Smearing bounds for a quantum plasma of three species

Point charges Z fill space on a rigid background of charge density −3/(4πr_s³), with Coulomb forces, in Hartree units. We bound the ground-state energy per particle, ε, at r_s = 0.05, 0.5, 3 and 15.

Species | Fixed share | Z | Mass | Statistics
A | 0.1 | 1 | 1 | Fermi, four flavours
B | 0.6 | 3 | 3 | Fermi, four flavours
C | 0.3 | 4 | 4 | Bose

Bounds are rounded outwards (lower ones down, upper ones up), and each species' trial energy is rounded up. Gaps come from the printed numbers.

Following Lieb and Narnhofer, smear each charge over a radius R, with a share Q(y) of it within yR. By Newton's theorem that lowers the repulsion, and with the self-energies Z²α/R added the electrostatic energy is positive. Here α = (1 + ∫₀¹Q²/y² dy)/2. The background costs ZβR²/(2r_s³) more, with β = ∫₀¹y² dQ. The best R = r_s∛(Zα/β) bounds the potential energy by −cZ^(5/3)/r_s, where c = (3/2)∛(α²β).

(a) The density ∝ y³(1 + 4y)(1 − y)² has Q = (84/11)y⁶ + (144/11)y⁷ − (441/11)y⁸ + (224/11)y⁹, so Q²/y² = (7056/121)y¹⁰ + (24192/121)y¹¹ − (53352/121)y¹² − (89376/121)y¹³ + (258993/121)y¹⁴ − (197568/121)y¹⁵ + (50176/121)y¹⁶. Then 2α = 1 + 7056/1331 + 2016/121 − 4104/121 − 6384/121 + 86331/605 − 12348/121 + 50176/2057 = 149772/113135, and β = 63/11 + 112/11 − 1764/55 + 2016/121 = 301/605. So ∛(α/β) = 1.100 and c ≤ 0.9028.

(b) The density ∝ y(1 + 5y³)(1 − y⁴) has Q = (154/237)y⁴ + (440/237)y⁷ − (77/237)y⁸ − (280/237)y¹¹, so Q²/y² = (23716/56169)y⁶ + (135520/56169)y⁹ − (23716/56169)y¹⁰ + (193600/56169)y¹² − (154000/56169)y¹³ + (5929/56169)y¹⁴ − (246400/56169)y¹⁶ + (43120/56169)y¹⁷ + (78400/56169)y²⁰. Then 2α = 1 + 3388/56169 + 13552/56169 − 2156/56169 + 193600/730197 − 11000/56169 + 5929/842535 − 246400/954873 + 21560/505521 + 11200/168507 = 665075312/558600705, and β = 308/711 + 3080/2133 − 308/1185 − 3080/3081 = 85624/138645. So ∛(α/β) = 0.9878 and c ≤ 0.9040.

(c) The density ∝ y²(1 + 4y²)(1 − y²) has Q = (63/58)y⁵ + (135/58)y⁷ − (70/29)y⁹, so Q²/y² = (3969/3364)y⁸ + (8505/1682)y¹⁰ + (585/3364)y¹² − (9450/841)y¹⁴ + (4900/841)y¹⁶. Then 2α = 1 + 441/3364 + 8505/18502 + 45/3364 − 630/841 + 4900/14297 = 188370/157267, and β = 45/58 + 105/58 − 630/319 = 195/319. So ∛(α/β) = 0.9932 and c ≤ 0.9045.

The uniform ball has α = β = 3/5 and c = 9/10, the best of these. Here ⟨Z^(5/3)⟩ = 0.1 + 0.6 × 6.2403 + 0.3 × 10.079 = 6.8679, which one radius for all would raise to ∛(⟨Z²⟩²⟨Z⟩) = ∛(10.3² × 3.1) = 6.9026. Ideal Fermi seas bound the kinetic energy by (0.1 × 0.070537 + 0.6 × 0.077636)/r_s² = 0.053635/r_s². From above, fermions take the best of a Fermi sea, a polarized one and a polarized determinant of Gaussians on a bcc lattice while bosons take a Bogoliubov state or a bcc crystal of Gaussians. The species are either mixed but independent, or apart in neutral domains, and the table has each one's energy per particle.

r_s | 0.05 | 0.5 | 3 | 15
ε ≥, uniform balls of one radius | −102.8 | −12.22 | −2.065 | −0.4140
ε ≥, (a) | −102.6 | −12.19 | −2.061 | −0.4132
ε ≥, (b) | −102.8 | −12.21 | −2.064 | −0.4137
ε ≥, (c) | −102.8 | −12.21 | −2.065 | −0.4139
ε ≥, uniform balls with R ∝ ∛Z | −102.2 | −12.15 | −2.055 | −0.4119
A mixed | 25.9 (sea) | 0.06 (sea) | −0.043 (crystal) | −0.0143 (crystal)
B mixed | −6.8 (sea) | −6.10 (crystal) | −1.334 (crystal) | −0.2912 (crystal)
C mixed | −49.9 (crystal) | −10.52 (crystal) | −2.013 (crystal) | −0.4226 (crystal)
ε ≤, mixed | −16.4 | −6.81 | −1.408 | −0.3029
A apart | 271.2 (sea) | 2.06 (sea) | −0.043 (sea) | −0.0340 (crystal)
B apart | −0.7 (sea) | −6.94 (crystal) | −1.574 (crystal) | −0.3468 (crystal)
C apart | −67.4 (Bogoliubov) | −13.80 (crystal) | −2.720 (crystal) | −0.5762 (crystal)
ε ≤, apart | 6.5 | −8.09 | −1.764 | −0.3843
best gap/(0.9⟨Z^(5/3)⟩/r_s) | 69% | 33% | 14% | 6.7%